Three lower bounds compared for a quadratic-plus-cubic potential on the line

A particle on the line has H = −d²/dx² + V with V = |x|³/4 + x²/2 (ħ²/2m = 1). E₀ is its lowest energy among odd states. Bound E₀ by a solvable potential, by a factorization and by Temple's inequality.

Bounds are rounded outwards (lower ones down, upper ones up), and energy variances are rounded up. Gaps, percentages and ratios of misses come from the rounded numbers as printed.

Writing ψ = xf(|x|) makes f a radial function in 3 dimensions, with ∇²f = f″ + 2f′/x and weight x². Below, x stands for |x|.

The harmonic potential V₀ = x² has levels eₙ = 4n + 3. Since
  V − V₀ + 8/27 = x³/4 − x²/2 + 8/27 = (x − 4/3)²(x/4 + 1/6) ≥ 0
min–max gives E₀ ≥ 3 − 8/27 = 73/27.

For real W(x), integrating ‖f′ + Wf‖² by parts gives H = A†A + U, with A = d/dx + W and U = V + div W − W², where div W = W′ + 2W/x (it is enough to treat f that vanish near x = 0). As A†A ≥ 0, E₀ ≥ inf U, and a number lies under U if the difference can be written with no negative term. With W = kx + b + a/x, U = x³/4 + (1/2 − k²)x² − 2bkx − 2ak − b² + 3k + (2b − 2ab)/x + (a − a²)/x², and inf U is largest near a = 0.0504, b = −0.144 and k = 1.08. For W = 11x/10 − 7/40 + 7/(100x),
  div W = 33/10 − 7/(20x) + 7/(100x²) and W² = 121x²/100 − 77x/200 + 1477/8000 − 49/(2000x) + 49/(10000x²)
  U = x³/4 − 71x²/100 + 77x/200 + 24923/8000 − 651/(2000x) + 651/(10000x²)
  x²(U − 137/50) = x⁵/4 − 71x⁴/100 + 77x³/200 + 3003x²/8000 − 651x/2000 + 651/10000 = (x − 2/5)²[(x − 7/5)²(x/4 + 797/4775) + (441/19100)(x − 779/420)²] + 123x/12500 + 3/62500 ≥ 0
so E₀ ≥ 137/50 = 2.74.

Let E₁ be the next level in this sector. The harmonic potential V₀ = x² has levels eₙ = 4n + 3. Since
  V − V₀ + 1/3 = x³/4 − x²/2 + 1/3 = (x − 4/3)²(x/4 + 1/6) + 1/27 ≥ 0
min–max gives E₁ ≥ 7 − 1/3 = 20/3. If E₁ ≥ ρ, then (H − E₀)(H − ρ) ≥ 0, so a state of mean energy η < ρ and variance σ² gives Temple's bounds η − σ²/(ρ − η) ≤ E₀ ≤ η.

For f = (1 + 2x)φ with φ = e^(−2x), (H − 3)f = (x⁴/2 + 5x³/4 + x²/2 − 14x + 9)φ. Averaging over the normalized φ², ⟨xⁿ⁺¹⟩/⟨xⁿ⟩ = (n + 3)/4, so ⟨x⟩ = 3/4, ⟨x²⟩ = 3/4, ⟨x³⟩ = 15/16, ⟨x⁴⟩ = 45/32, ⟨x⁵⟩ = 315/128, ⟨x⁶⟩ = 315/64, ⟨x⁷⟩ = 2835/256 and ⟨x⁸⟩ = 14175/512. Then
  ‖f‖² = ⟨4x² + 4x + 1⟩ = 3 + 3 + 1 = 7
  (f, (H − 3)f) = ⟨x⁵ + 3x⁴ + 9x³/4 − 55x²/2 + 4x + 9⟩ = 315/128 + 135/32 + 135/64 − 165/8 + 3 + 9 = 21/128
  ‖(H − 3)f‖² = ⟨x⁸/4 + 5x⁷/4 + 33x⁶/16 − 51x⁵/4 − 103x⁴/4 + 17x³/2 + 205x² − 252x + 81⟩ = 14175/2048 + 14175/1024 + 10395/1024 − 16065/512 − 4635/128 + 255/32 + 615/4 − 189 + 81 = 34911/2048
so η = 3 + (21/128)/7 = 387/128 and σ² = (34911/2048)/7 − (3/128)² < 2.44. Thus E₀ ≥ 387/128 − 2.44/(20/3 − 387/128) > 2.353.

So 2.740 ≤ E₀ ≤ 3.024, a gap of 10% of the height above the bottom of the well. Numerically (uncertified) E₀ ≈ 2.8104. On the same scale the lower bounds 2.703, 2.740 and 2.353 miss it by 3.8%, 2.5% and 16%, and the upper by 7.6%. Here the factorization comes 0.1074/0.0704 ≈ 1.5 times closer than the solvable potential.